Certified bond orders and spin densities of the cation of isobenzofuran in the Hubbard model

The neutral parent is C₈H₆O, with the SMILES c1ccc2cocc2c1. Its nine heavy atoms, numbered in that order, have one π orbital each, and the 10 bonds are 1–2–…–9, 1–9 and 4–8. The Hamiltonian is H = −t Σ hᵢⱼ + Σ εᵢnᵢ + U Σ nᵢ↑nᵢ↓, where hᵢⱼ = Σσ (c†ᵢσ cⱼσ + h.c.) hops along a bond. Here t = 1 and U = 6, so energies are in units of t. The site energy εᵢ is −5 on oxygen 6, and 0 elsewhere.

Consider the lowest state of this finite lattice model with nine π electrons and total spin S = Sᶻ = 1/2, or the equal mixture if there are several. We bound its expectation values of 12 local operators X, such as h₅₆, Sᶻ₅, n₅↑n₅↓ and S₁·S₉. A bond's order is ⟨hᵢⱼ⟩/2.

Bounds are rounded outwards (lower ones down, upper ones up, after a tiny safety margin that can shift even round values). Ratios and percentages come from the printed numbers.

The Hückel levels are −5.388, −2.142, −1.235, −1.194, −0.295, 0.498, 1.267, 1.295 and 2.194, so nine free electrons leave an open shell, with one in the orbital at −0.295. Atom by atom, the frontier orbital is (0.26, −0.26, −0.34, 0.16, 0.54, 0, −0.54, −0.16, 0.34) at −0.295. A Lanczos vector of spin 1/2 over 15,876 determinants shows that the lowest doublet has ⟨H⟩ ≤ −9.8412, against −8.6793 for the best determinant found, a correlation energy of 1.1619. So that doublet's ⟨X⟩ lies between the least and greatest values over all moments that obey its ceiling on ⟨H⟩, make ⟨A†B⟩ a positive semidefinite matrix, and have ⟨A†Z⟩ = 0 for Z = Σnᵢ − 9 and the total Sᶻ − 1/2 and S⁺. They are also invariant under the symmetry (1↔2, 3↔9, 4↔8, 5↔7). A and B run over 1, cᵢσ, nᵢ, nᵢ↑nᵢ↓, cᵢ↑cᵢ↓ and the spins Sᵢ and the families below, together with adjoints, spin-rotated images and i ↔ j.

level | added | moments | ⟨H⟩ ≥ | room under the ceiling | room/correlation energy | seconds for all X
1 | nᵢ↓cᵢ↑ on the 9 atoms | 375 | −10.9977 | 1.1565 | 100% | 3.7
2 | Sᶻᵢcⱼ↑ + S⁻ᵢcⱼ↓ on the 10 bonds | 850 | −10.4309 | 0.5897 | 51% | 20
3 | Sᵢ×Sⱼ on the 10 bonds; S⁺ᵢcⱼ↓ on the 10 bonds | 1746 | −10.3481 | 0.5069 | 44% | 110
4 | stationarity conditions, ⟨[H, A†B]⟩ = 0, true of any eigenstate, for A and B of the form cᵢ↑ or nᵢ↓cᵢ↑ | 1847 | −10.3388 | 0.4976 | 43% | 140

Each end of each interval on ⟨X⟩ has its own verified certificate.

X | free electrons | level 1 | level 2 | level 3 | level 4 | symmetry-averaged trial state
h₁₂ | 1.242 | [−0.52, 1.86] | [−0.10, 1.65] | [−0.022, 1.620] | [0.011, 1.546] | 0.827
h₁₉ | 1.355 | [−0.09, 1.69] | [0.17, 1.49] | [0.211, 1.446] | [0.244, 1.418] | 0.855
h₃₄ | 1.094 | [−0.13, 1.61] | [0.15, 1.41] | [0.216, 1.381] | [0.249, 1.330] | 0.803
h₄₅ | 1.274 | [−0.12, 1.59] | [0.14, 1.36] | [0.209, 1.325] | [0.259, 1.255] | 0.700
h₅₆ | 0.544 | [−0.01, 1.36] | [0.30, 1.26] | [0.333, 1.231] | [0.413, 1.128] | 0.907
h₅₆ − h₄₅ | −0.730 | [−1.23, 1.28] | [−0.80, 0.95] | [−0.753, 0.852] | [−0.611, 0.748] | 0.207
Sᶻ₅ | 0.147 | [−0.25, 0.36] | [−0.24, 0.35] | [−0.211, 0.336] | [−0.205, 0.331] | 0.251
Sᶻ₆ | 0.000 | [−0.25, 0.47] | [−0.23, 0.36] | [−0.203, 0.316] | [−0.189, 0.282] | −0.066
n₅↑n₅↓ | 0.098 | [−0.01, 0.24] | [−0.001, 0.160] | [0.000, 0.151] | [0.005, 0.119] | 0.033
n₆↑n₆↓ | 0.907 | [0.01, 1.01] | [0.12, 0.95] | [0.146, 0.940] | [0.201, 0.895] | 0.522
S₁·S₉ | −0.169 | [−0.74, 0.74] | [−0.69, 0.13] | [−0.658, 0.106] | [−0.654, 0.101] | −0.378
S₄·S₅ | −0.149 | [−0.72, 0.72] | [−0.59, 0.16] | [−0.544, 0.136] | [−0.536, 0.133] | −0.162

No level proves that bond 5–6 has a higher order than 4–5, that the interaction lowers ⟨n₅↑n₅↓⟩, that the interaction lowers ⟨S₁·S₉⟩ or that the spin density on atom 6 is negative, as in the trial state. Subtracting level 4's intervals of h₅₆ and h₄₅ would give [−0.842, 0.869], 1.26 times as wide as bounding the difference itself. Stationarity narrows the intervals by 1% for S₁·S₉ up to 25% for n₅↑n₅↓.

A worse trial state raises the ceiling. At level 3 the interval for h₄₅ then grows like this:

ceiling raised by | room | interval | width/√room
0 | 0.5069 | [0.209, 1.325] | 1.6
0.5 | 1.0069 | [−0.059, 1.510] | 1.6
2 | 2.5069 | [−0.612, 1.813] | 1.5
8 | 8.5069 | [−1.690, 2.001] | 1.3

From the first row to the third, the width goes as the room to the power 0.49, near the ½ expected if the least energy at fixed ⟨X⟩ is quadratic in ⟨X⟩.